Bounds on He₄⁶⁺ (60° rhombus, R = 0.8 bohr) carried over from other molecules

Two electrons move in the continuum around fixed nuclei: He(1), He(2), He(3) and He(4) go round a rhombus of side R, whose angle at He(1) is 60°, where R = 0.8. In atomic units Ĥ = h₁ + h₂ + 1/r₁₂, with h = −∇²/2 − 2/r_He(1) − 2/r_He(2) − 2/r_He(3) − 2/r_He(4). Energies omit the nuclear repulsion, 5·4/0.8 + 4/1.3856 ≈ 27.887. The point group is D2h, with He(1) at (0.69, 0, 0), He(2) at (0, 0.40, 0), He(3) at (−0.69, 0, 0) and He(4) at (0, −0.40, 0). How well do certified results for other charges and sizes bound the energy E of its lowest singlet and triplet, with no new integral?

Bounds are rounded outwards (lower ones down, upper ones up), with L/κ and its weighted sum rounded down and the cost of missing charge up. Percentages come from the printed numbers.

Let another molecule have the certified lower bound L, and fit on some of these centres when enlarged κ times. Scaling gives κT − ΣZ/r + 1/r₁₂ ≥ L/κ with its charges Z, where T is the kinetic energy. Averaging over equivalent placings shares those charges out. From a library of solved molecules of comparable charge and size, a linear program picks some, with weights w that use no more repulsion than Ĥ has (Σw ≤ 1), and leave a share t = 1 − Σwκ ≥ 0 of T. If charges totalling z are missing once w is rounded down, they and tT are bounded like a hydrogenic atom, which costs z²/t for singlets and 5z²/(8t) for triplets. Then E is at least Σ wL/κ less that cost. Each row names a molecule, its charges and the centres that it is put on, and κ is the first two centres' distance here over that in the molecule (rounded up if irrational).

singlets of diatomics | L | κ | Z at He(1) | Z at He(2) | L/κ | w
Li₂⁴⁺ (3, 3) on He(2), He(4) | −13.512 | 0.8/1.25 = 0.64 | 0 | 3 | −21.113 | 0.656
Be₂⁶⁺ (4, 4) on He(2), He(4) | −26.344 | 0.8/0.8 = 1 | 0 | 4 | −26.344 | 0.007
B₂⁸⁺ (5, 5) on He(1), He(3) | −32.327 | 1.385641/1.25 ≈ 1.10852 | 5 | 0 | −29.163 | 0.015
C₂¹⁰⁺ (6, 6) on He(1), He(3) | −50.861 | 1.385641/0.8 ≈ 1.73206 | 6 | 0 | −29.365 | 0.32
weighted sum |  | 0.997727 | 1.995 | 1.996 | −23.8688 | 0.998

With z = 2·0.005 + 2·0.004 and t = 0.002273, E ≥ −23.8688 − 0.1426 = −24.0114.

singlets of up to three centres | L | κ | Z at He(1) | Z at He(2) | L/κ | w
He₃⁴⁺ (2, 2, 2) on He(1), He(2), He(3) | −9.817 | 0.8/1.25 = 0.64 | 2 | 1 | −15.340 | 5/9
Li₃⁷⁺ (3, 3, 3) on He(1), He(2), He(3) | −23.400 | 0.8/0.8 = 1 | 3 | 1.5 | −23.400 | 1/9
Be₂Li⁹⁺ (4, 3, 4) on He(1), He(2), He(3) | −40.544 | 0.8/0.5 = 1.6 | 4 | 1.5 | −25.340 | 1/45
Be₂Li⁹⁺ (4, 4, 3) on He(2), He(4), He(1) | −46.557 | 0.8/0.5 = 1.6 | 1.5 | 4 | −29.099 | 14/45
weighted sum |  | 1 | 2 | 2 | −20.7384 | 1

No charge is missing, so E ≥ −20.7384.

singlets of up to four centres | L | κ | Z at He(1) | Z at He(2) | L/κ | w
Be₂Li⁹⁺ (4, 3, 4) on He(1), He(2), He(3) | −40.544 | 0.8/0.5 = 1.6 | 4 | 1.5 | −25.340 | 0.14
He₂H₂⁴⁺ (1, 2, 1, 2) on He(1), He(2), He(3), He(4) | −13.516 | 0.8/0.8 = 1 | 1 | 2 | −13.516 | 0.2
He₃H⁵⁺ (2, 2, 2, 1) on He(1), He(2), He(3), He(4) | −11.684 | 0.8/1.25 = 0.64 | 2 | 1.5 | −18.257 | 0.5
Be₂Li⁹⁺ (4, 4, 3) on He(2), He(4), He(1) | −46.557 | 0.8/0.5 = 1.6 | 1.5 | 4 | −29.099 | 0.16
weighted sum |  | 1 | 2 | 2 | −20.0352 | 1

No charge is missing, so E ≥ −20.0352. From above, the library's best singlet trial function for this shape, that of He₂H₂⁴⁺ (1, 2, 1, 2) on He(1), He(2), He(3), He(4), with κ = 1, has T ≤ 5.589, 1/r₁₂ ≤ 1.386 and Σ1/r ≥ 2.678 at He(1)/He(3) and 3.783 at He(2)/He(4), so E ≤ 5.589 + (1.386 − 4·2.678 − 4·3.783) ≤ −18.869.

triplets of diatomics | L | κ | Z at He(1) | Z at He(2) | L/κ | w
Li₂⁴⁺ (3, 3) on He(1), He(3) | −11.508 | 1.385641/2 ≈ 0.69283 | 3 | 0 | −16.611 | 0.427
Be₂⁶⁺ (4, 4) on He(1), He(3) | −20.686 | 1.385641/1.5 ≈ 0.92377 | 4 | 0 | −22.394 | 0.158
B₂⁸⁺ (5, 5) on He(2), He(4) | −38.708 | 0.8/0.6 = 4/3 | 0 | 5 | −29.031 | 0.4
C₂¹⁰⁺ (6, 6) on He(1), He(3) | −49.728 | 1.385641/0.8 ≈ 1.73206 | 6 | 0 | −28.711 | 0.013
weighted sum |  | 59858651/60000000 | 1.991 | 2 | −22.6168 | 0.998

With z = 2·0.009 and t = 141349/60000000, E ≥ −22.6168 − 0.0860 = −22.7028.

triplets of up to three centres | L | κ | Z at He(1) | Z at He(2) | L/κ | w
Li₃⁷⁺ (3, 3, 3) on He(1), He(2), He(3) | −21.462 | 0.8/0.8 = 1 | 3 | 1.5 | −21.462 | 4/9
He₃⁴⁺ (2, 2, 2) on He(1), He(2), He(4) | −11.482 | 0.8/0.8 = 1 | 1 | 2 | −11.482 | 1/3
Li₃⁷⁺ (3, 3, 3) on He(1), He(2), He(4) | −22.335 | 0.8/0.8 = 1 | 1.5 | 3 | −22.335 | 2/9
weighted sum |  | 1 | 2 | 2 | −18.3294 | 1

No charge is missing, so E ≥ −18.3294.

triplets of up to four centres | L | κ | Z at He(1) | Z at He(2) | L/κ | w
Be₃¹⁰⁺ (4, 4, 4) on He(1), He(2), He(3) | −46.577 | 0.8/0.4 = 2 | 4 | 2 | −23.289 | 0.227
He₂H₂⁴⁺ (1, 2, 1, 2) on He(1), He(2), He(3), He(4) | −11.057 | 0.8/0.8 = 1 | 1 | 2 | −11.057 | 0.139
He₃H⁵⁺ (2, 2, 1, 2) on He(1), He(2), He(3), He(4) | −10.945 | 0.8/1.25 = 0.64 | 1.5 | 2 | −17.102 | 0.632
weighted sum |  | 0.99748 | 1.995 | 1.996 | −17.6320 | 0.998

With z = 2·0.005 + 2·0.004 and t = 0.00252, E ≥ −17.6320 − 0.0804 = −17.7124. From above, the library's best triplet trial function for this shape, that of He₂H₂⁴⁺ (2, 1, 2, 1) on He(1), He(2), He(3), He(4), with κ = 1, has T ≤ 6.094, 1/r₁₂ ≤ 0.797 and Σ1/r ≥ 3.095 at He(1)/He(3) and 2.677 at He(2)/He(4), so E ≤ 6.094 + (0.797 − 4·3.095 − 4·2.677) ≤ −16.197.

Solving this system directly shows the losses. In brackets is each bound's distance from the direct upper bound, relative to the ionization energy (the ion's ground energy, from a separate trial function, less this level's upper bound: −10.311 + 19.102 = 8.791 for ¹Ag, −10.311 + 16.626 = 6.315 for ³B₃u):

spin | direct enclosure | direct, without electron repulsion | carried lower bounds | carried upper bound
singlet | [−19.1024820, −19.1024320] | −20.624 (17%) | −24.0114 (56%), −20.7384 (19%), −20.0352 (11%) | −18.869 (2.7%)
triplet | [−16.6268494, −16.6267763] | −17.598 (15%) | −22.7028 (96%), −18.3294 (27%), −17.7124 (17%) | −16.197 (6.8%)

The carried bounds alone put the triplet at least 1.1566 above the singlet.